From density inequalities to an energy bound: Th²⁸⁺

The thorium ion Th²⁸⁺ has 62 electrons and a fixed nucleus, with H = Σᵢ(−½∇ᵢ² − 90/rᵢ) + W (continuum, nonrelativistic, atomic units), where W sums 1/rᵢⱼ over 1891 pairs. A state with density ρ has kinetic energy T ≥ K∫ρ^(5/3) with K = 2.235 (Lieb–Thirring, with Frank, Hundertmark, Jex and Nam's constant), and ⟨W⟩ ≥ D(ρ) − C∫ρ^(4/3) with C = 1.68 (Lieb–Oxford), where D is the Hartree energy. Use them to bound Th²⁸⁺'s lowest energy E.

Bounds are rounded outwards (lower ones down, upper ones up). Gaps and percentages come from the printed numbers.

The Hartree–Fock determinant [Kr] 4d¹⁰ 4f¹⁴ 5s² ¹S gives E ≤ −24030. It has T = 24031 against K∫ρ^(5/3) = 17866, and a repulsion 389 below its Hartree energy against the allowance C∫ρ^(4/3) = 850 (ρ spherically averaged). So Lieb–Thirring gives away 6165, or 26% of T, and Lieb–Oxford 461.

Without W, Lieb–Thirring gives E ≥ −1.471 × 90² × 62^(1/3) ≥ −47159, where the exact shells give −90²(2/2 + 8/8 + 18/18 + 32/32 + 2/50) ≥ −32724. To keep W, use D(ρ) ≥ ∫Vρ − D(σ), which drops D(ρ − σ) ≥ 0. Here σ is a sum of Gaussians of charges q and radii a, with the potential V = Σq erf(r/a)/r. Then E ≥ 62μ − D(σ) + ∫min[Kρ^(5/3) − Cρ^(4/3) − (90/r − V + μ)ρ], minimized over ρ at each point. With (q, a) = (1, 0.0061), (5.9, 0.029), (19.7, 0.092), (35.5, 0.26) and μ = −43, E ≥ −36580. That is still 3856 below the bare shells.

Instead, apply Lieb–Thirring only to a share ε of T, just to tame the concave term, and keep the rest exact. As f(ρ) = εKρ^(5/3) − Cρ^(4/3) ≥ −C²ρ/(4εK), that costs about εT + 62C²/(4εK) = 24031ε + 19.6/ε, which suggests ε ≈ 0.029. The full bound is best at ε = 0.028, which leaves 62 electrons in h = −0.486∇² − 90/r + V − C²/(0.112K), a shift of about 11.3. Then (q, a) = (1.2, 0.0095), (5, 0.037), (14.9, 0.1), (25.2, 0.27), (15.5, 0.36) gives D(σ) ≤ 7683.11 (the unrounded sum of self-energies near 60.5, 270, 886, 938, 266 and cross terms near 177, 201, 126, 58.3, 788, 522, 242, 1472, 697, 979) and, per electron, the lower bounds 1s² −3634.85, 2s² −653.47, 2p⁶ −631.95, 3s² −189.41, 3p⁶ −179.14, 3d¹⁰ −160.05, 4s² −73.24, 4p⁶ −68.62, 4d¹⁰ −60.06, 4f¹⁴ −48.38, 5s² −41.90, so E ≥ −17342.42 − 7683.11 ≥ −25026.

A better line under f is a tangent to its convex envelope g, taken at the local value of σ: f(ρ) ≥ g(σ) + g′(σ)(ρ − σ). For ε = 0.039, g = f above ρ = (C/(2εK))³ = 895, where the determinant has about 16 electrons. Now h = −0.4805∇² − 90/r + V + g′(σ), with (q, a) = (0.15, 0.0049), (1.2, 0.011), (5.6, 0.04), (16.5, 0.11), (38.4, 0.31). The tables give its terms at a few radii (adding V's parts as rounded), and then its filled levels beside the unscreened ones.

r | σ | V | g′(σ)
0.01 | 91600 | 15 + 96 + 155 + 169 + 140 = 575 | 194
0.03 | 11300 | 5 + 40 + 133 + 165 + 139 = 482 | 22.9
0.1 | 1210 | 1 + 12 + 56 + 132 + 135 = 336 | −7.37
0.3 | 92 | 0.5 + 4.0 + 18.7 + 55.0 + 106.1 = 184.3 | −8.09
1 | 0.007 | 0.1 + 1.2 + 5.6 + 16.5 + 38.4 = 61.8 | −8.09

subshell | electrons | −90²/(1.922n²) | determinant's orbital energy | level ≥
1s | 2 | −4214 | −3579 | −3522.09
2s | 2 | −1054 | −647 | −640.00
2p | 6 | −1054 | −625 | −621.54
3s | 2 | −468 | −184 | −184.76
3p | 6 | −468 | −174 | −175.53
3d | 10 | −468 | −155 | −158.04
4s | 2 | −263 | −66.3 | −69.84
4p | 6 | −263 | −61.5 | −65.50
4d | 10 | −263 | −52.6 | −57.29
4f | 14 | −263 | −40.5 | −45.70
5s | 2 | −169 | −31.5 | −38.70

With D(σ) ≤ 7731.61 (the unrounded sum of self-energies near 1.83, 52.2, 313, 987, 1898 and cross terms near 16.9, 23.5, 25.4, 21.0, 183, 202, 168, 891, 776, 2173) and ∫[σg′(σ) − g(σ)] ≤ 243.40, E ≥ −16879.30 − 7731.61 − 243.40 ≥ −24855. Other shares, with σ refitted, give:

ε | constant shift: E ≥ | tangent: E ≥ | gain
0.01 | −25842 | −25837 | 5
0.02 | −25107 | −25051 | 56
0.08 | −25946 | −25029 | 917
0.2 | −29655 | −25844 | 3811

Evaluating each step in the determinant splits the gap (uncertified):

step | constant, ε = 0.028 | tangent, ε = 0.039
Lieb–Oxford | 461 | 461
Lieb–Thirring on εT | 173 | 240
replacing f by a line | 349 | 114
D(ρ − σ) | 1 | 1
the rest (orbital relaxation, mesh and rounding) | 12 | 9

The pointwise, constant and tangent bounds miss the determinant by 52%, 4.1% and 3.4% of its energy. In the last, Lieb–Oxford causes 56% of the gap. The bound −24855 closes 91% of the bare shells' gap. Onsager's smearing, which needs no share of T, gives the best bound, E ≥ −24404. The pointwise, constant and tangent bounds took 0.4, 1 and 7 seconds, but the constant one started from the σ of Onsager's bound, which took 6.